Temple and Schur bounds for Cu₃Ni₂ as a bow tie

Sites 1, 4, 5 are Cu²⁺ (s = 1/2); sites 2, 3 are Ni²⁺ (s = 1). H = Σ J Sᵢ·Sⱼ over 6 bonds (model values, cm⁻¹):
J = 25 on 1–3
J = 24 on 1–5
J = 20 on 1–2, 1–4
J = −20 on 4–5
J = 12 on 2–3
Bound E(S), the lowest energy of total spin S, and find the ground state's spin.

Bounds are rounded outwards (lower ones down, upper ones up), and the squared elements w and the terms of Schur's sum are rounded up. Errors and differences come from the printed numbers.

With S(…) summing spins, H is H₀ = 12 S₂·S₃ − 20 S₄·S₅ + 20 S₁·S(2,3,4,5) plus V = 5 S₁·S₃ + 4 S₁·S₅. If S(2,3), S(4,5) and S(2,3,4,5) have spins a, b and c, H₀ has Kambe's levels ε = 6 a(a+1) − 10 b(b+1) − 10 c(c+1) + 10 S(S+1) − 16.5. Piece by piece,
  4 S₁·S(3,5) ≥ −4×(1/2)×(3/2 + 1) = −5
  S₁·S₃ ≥ −(1/2)×(1 + 1) = −1
Pairs in several pieces get their full J: 4 + 1 = 5 on 1–3. So V ≥ −5 − 1 = −6.

By Weyl, a sector's nth level is at least its nth ε − 6; ρ is this bound for n = 2. Its first Kambe state has ⟨H⟩ = η ≥ E, where each bond of V adds J × projection factors × the dot product of the groups it joins. V's squared elements w to other states follow from 6j symbols, and only nonzero ones are listed. Temple gives E ≥ η − Σw/(ρ − η) if η < ρ. The Schur complement gives E ≥ L if L < ρ and Σ w/(ε − 6 − L) ≤ η − L.

S = 1/2, 6 multiplets: (a, b, c) = (0, 1, 1) at ε = −49, (1, 1, 1) at −37, (1, 1, 0) at −17, (1, 0, 1) at −17, …
  η = −49 + 0 + 4×(1/2)×(−1) = −51, and ρ = −43.
  To (1, 1, 1) at −37: w = 5²×1/3 < 8.3334
  To (1, 1, 0) at −17: w = 5²×1/6 < 4.1667
  To (0, 0, 0) at −9: w = 4²×3/16 = 3
  Temple: E ≥ −51 − 15.5001/8 ≥ −52.938.
  Schur: L = −52.136 works, as 8.3334/9.136 + 4.1667/29.136 + 3/37.136 ≤ 0.91215 + 0.14301 + 0.08079 = 1.13595 ≤ 1.136.

S = 3/2, 7 multiplets: (a, b, c) = (1, 1, 2) at ε = −47, (2, 1, 2) at −23, (0, 1, 1) at −19, (1, 1, 1) at −7, …
  η = −47 + 5×(1/4)×(−3/2) + 4×(1/4)×(−3/2) = −50.375, and ρ = −29.
  To (2, 1, 2) at −23: w = 5²×3/64 < 1.172
  To (0, 1, 1) at −19: w = 5²×5/12 < 10.42
  To (1, 1, 1) at −7: w = (5 − 4)²×5/64 < 0.07813
  To (1, 0, 1) at 13: w = 4²×5/32 = 2.5
  To (2, 1, 1) at 17: w = 5²×1/192 < 0.1303
  Temple: E ≥ −50.375 − 14.30043/21.375 ≥ −51.045.
  Schur: L = −50.879 works, as 1.172/21.879 + 10.42/25.879 + 0.07813/37.879 + 2.5/57.879 + 0.1303/61.879 ≤ 0.0536 + 0.4027 + 0.0021 + 0.0432 + 0.0022 = 0.5038 ≤ 0.504.

Diagonalization certifies −51.8620 ≤ E(1/2) ≤ −51.8619. Errors from that upper end, relative to η − E ≈ −51 + 51.8619 = 0.8619, with Schur and Ritz keeping the lowest Kambe states exactly:
  Weyl: ≥ −55 (364%)
  Temple: ≥ −52.938 (125%)
  1 state: ≥ −52.136 (32%), ≤ −51 (100%)
  2 states: ≥ −51.904 (4.9%), ≤ −51.670 (22%)
  4 states: ≥ −51.873 (1.3%), ≤ −51.795 (7.8%)
  5 states: ≥ −51.873 (1.3%), ≤ −51.797 (7.5%)

For other spins Weyl gives E(5/2) ≥ −39 from (2, 1, 3), E(7/2) ≥ 31 from (2, 1, 3). So S = 1/2 is lowest, by between −50.879 + 51.8619 = 0.9829 and −50.375 + 51.862 = 1.487 cm⁻¹.